Overlapping pair projectors on a graph of six sites and eight bonds

Each site has d states, and Pᵢⱼ projects two sites on the pair state (i,j) = Σₖ|kk⟩/√d. Enclose the lowest eigenvalue E₀ of
  (a) H = −2P₁₂ − 2P₁₃ − 2P₂₃ − 3P₂₄ − 3P₃₅ − 2P₄₅ − 2P₄₆ − 2P₅₆, with d = 3
  (b) H = −2P₁₂ − 2P₁₃ − P₂₃ − P₂₄ − P₃₅ − P₄₅ − 2P₄₆ − 2P₅₆, with d = 3
  (c) H = −4P₁₂ − 4P₁₃ − P₂₃ − P₂₄ − P₃₅ − P₄₅ − 4P₄₆ − 4P₅₆, with d = 3

Bounds, including intermediate ones, are rounded outwards (lower ones down, upper ones up). Percentages come from the rounded numbers as printed.

(a) Giving each term its own lowest eigenvalue, E₀ ≥ −18. Two projectors that share a site obey PP′P = P/d², so their ranges overlap by 1/d. Divide each bond's coupling into weights w for its two ends. Around one site, Σ wP is then at most the top eigenvalue of the Gram matrix with diagonal w and other entries √(ww′)/d. That matrix is diagonal plus rank one, so a number λ, no less than any w, is at least that eigenvalue if Σ w/(dλ − (d − 1)w) ≤ 1. Split −H into the left sides of
  (1/2)P₁₂ + (1/2)P₁₃ ≤ 2/3, as 0.5/1 + 0.5/1 = 1
  (3/2)P₁₂ + P₂₃ + (3/2)P₂₄ ≤ 2.27, as 1.5/3.81 + 1/4.81 + 1.5/3.81 ≤ 0.9954
  (3/2)P₁₃ + P₂₃ + (3/2)P₃₅ ≤ 2.27, as 1.5/3.81 + 1/4.81 + 1.5/3.81 ≤ 0.9954
  (3/2)P₂₄ + P₄₅ + (3/2)P₄₆ ≤ 2.27, as 1.5/3.81 + 1/4.81 + 1.5/3.81 ≤ 0.9954
  (3/2)P₃₅ + P₄₅ + (3/2)P₅₆ ≤ 2.27, as 1.5/3.81 + 1/4.81 + 1.5/3.81 ≤ 0.9954
  (1/2)P₄₆ + (1/2)P₅₆ ≤ 2/3, as 0.5/1 + 0.5/1 = 1
So E₀ ≥ −781/75 ≥ −10.4134.

For an upper bound, take 2a + 2b + c with a = (1,2)(3,5)(4,6), b = (1,3)(2,4)(5,6), c = (1,6)(2,4)(3,5). Two such products, drawn together, form loops, and overlap by d^(loops − pairs). Pᵢⱼ multiplies that by 1 if i and j are an odd number of steps apart on a loop, by 1/d if an even number, and by 1/d² if on different loops. So
  ⟨a|H|a⟩ = −(7 + 11/9) = −74/9
  ⟨a|b⟩ = 1/9, ⟨a|H|b⟩ = −(1/9)(14 + 4/3) = −46/27
  ⟨a|c⟩ = 1/3, ⟨a|H|c⟩ = −(1/3)(10 + 8/9) = −98/27
  ⟨b|H|b⟩ = −(7 + 11/9) = −74/9
  ⟨b|c⟩ = 1/3, ⟨b|H|c⟩ = −(1/3)(10 + 8/9) = −98/27
  ⟨c|H|c⟩ = −(6 + 12/9) = −22/3
and ⟨H⟩ = [4·(−74/9) + 8·(−46/27) + 4·(−98/27) + 4·(−74/9) + 4·(−98/27) − 22/3]/[4 + 8·(1/9) + 4·(1/3) + 4 + 4·(1/3) + 1] = −1042/113 ≤ −9.2212.

Hence −10.4134 ≤ E₀ ≤ −9.2212, a gap of 17% of the trial energy's depth below the spectrum's mean (at −2). Numerically (uncertified) E₀ ≈ −9.7306, so the lower bound has 57% of the slack.

(b) Term by term, E₀ ≥ −12. Split −H into the left sides of
  (3/2)P₁₂ + (3/2)P₁₃ ≤ 2, as 1.5/3 + 1.5/3 = 1
  (1/2)P₁₂ + (1/2)P₂₃ + (1/2)P₂₄ ≤ 5/6, as 0.5/1.5 + 0.5/1.5 + 0.5/1.5 = 1
  (1/2)P₁₃ + (1/2)P₂₃ + (1/2)P₃₅ ≤ 5/6, as 0.5/1.5 + 0.5/1.5 + 0.5/1.5 = 1
  (1/2)P₂₄ + (1/2)P₄₅ + (1/2)P₄₆ ≤ 5/6, as 0.5/1.5 + 0.5/1.5 + 0.5/1.5 = 1
  (1/2)P₃₅ + (1/2)P₄₅ + (1/2)P₅₆ ≤ 5/6, as 0.5/1.5 + 0.5/1.5 + 0.5/1.5 = 1
  (3/2)P₄₆ + (3/2)P₅₆ ≤ 2, as 1.5/3 + 1.5/3 = 1
So E₀ ≥ −22/3 ≥ −7.3334.

For an upper bound, take 2a + 2b + c with a = (1,2)(3,5)(4,6), b = (1,3)(2,4)(5,6), c = (1,2)(3,4)(5,6). So
  ⟨a|H|a⟩ = −(5 + 7/9) = −52/9
  ⟨a|b⟩ = 1/9, ⟨a|H|b⟩ = −(1/9)(10 + 2/3) = −32/27
  ⟨a|c⟩ = 1/3, ⟨a|H|c⟩ = −(1/3)(7 + 1/3 + 4/9) = −70/27
  ⟨b|H|b⟩ = −(5 + 7/9) = −52/9
  ⟨b|c⟩ = 1/3, ⟨b|H|c⟩ = −(1/3)(7 + 1/3 + 4/9) = −70/27
  ⟨c|H|c⟩ = −(4 + 8/9) = −44/9
and ⟨H⟩ = [4·(−52/9) + 8·(−32/27) + 4·(−70/27) + 4·(−52/9) + 4·(−70/27) − 44/9]/[4 + 8·(1/9) + 4·(1/3) + 4 + 4·(1/3) + 1] = −732/113 ≤ −6.4778.

Hence −7.3334 ≤ E₀ ≤ −6.4778, a gap of 17% of the trial energy's depth below the spectrum's mean (at −4/3). Numerically E₀ ≈ −6.7682, so the lower bound has 66% of the slack.

(c) Term by term, E₀ ≥ −20. Split −H into the left sides of
  (7/2)P₁₂ + (7/2)P₁₃ ≤ 14/3, as 3.5/7 + 3.5/7 = 1
  (1/2)P₁₂ + (1/2)P₂₃ + (1/2)P₂₄ ≤ 5/6, as 0.5/1.5 + 0.5/1.5 + 0.5/1.5 = 1
  (1/2)P₁₃ + (1/2)P₂₃ + (1/2)P₃₅ ≤ 5/6, as 0.5/1.5 + 0.5/1.5 + 0.5/1.5 = 1
  (1/2)P₂₄ + (1/2)P₄₅ + (1/2)P₄₆ ≤ 5/6, as 0.5/1.5 + 0.5/1.5 + 0.5/1.5 = 1
  (1/2)P₃₅ + (1/2)P₄₅ + (1/2)P₅₆ ≤ 5/6, as 0.5/1.5 + 0.5/1.5 + 0.5/1.5 = 1
  (7/2)P₄₆ + (7/2)P₅₆ ≤ 14/3, as 3.5/7 + 3.5/7 = 1
So E₀ ≥ −38/3 ≥ −12.6667.

For an upper bound, take 2a + 2b + c with a = (1,2)(3,5)(4,6), b = (1,3)(2,4)(5,6), c = (1,2)(3,4)(5,6). So
  ⟨a|H|a⟩ = −(9 + 11/9) = −92/9
  ⟨a|b⟩ = 1/9, ⟨a|H|b⟩ = −(1/9)(18 + 2/3) = −56/27
  ⟨a|c⟩ = 1/3, ⟨a|H|c⟩ = −(1/3)(13 + 1/3 + 6/9) = −14/3
  ⟨b|H|b⟩ = −(9 + 11/9) = −92/9
  ⟨b|c⟩ = 1/3, ⟨b|H|c⟩ = −(1/3)(13 + 1/3 + 6/9) = −14/3
  ⟨c|H|c⟩ = −(8 + 12/9) = −28/3
and ⟨H⟩ = [4·(−92/9) + 8·(−56/27) + 4·(−14/3) + 4·(−92/9) + 4·(−14/3) − 28/3]/[4 + 8·(1/9) + 4·(1/3) + 4 + 4·(1/3) + 1] = −3916/339 ≤ −11.5516.

Hence −12.6667 ≤ E₀ ≤ −11.5516, a gap of 12% of the trial energy's depth below the spectrum's mean (at −20/9). Numerically E₀ ≈ −12.0143, so the lower bound has 59% of the slack.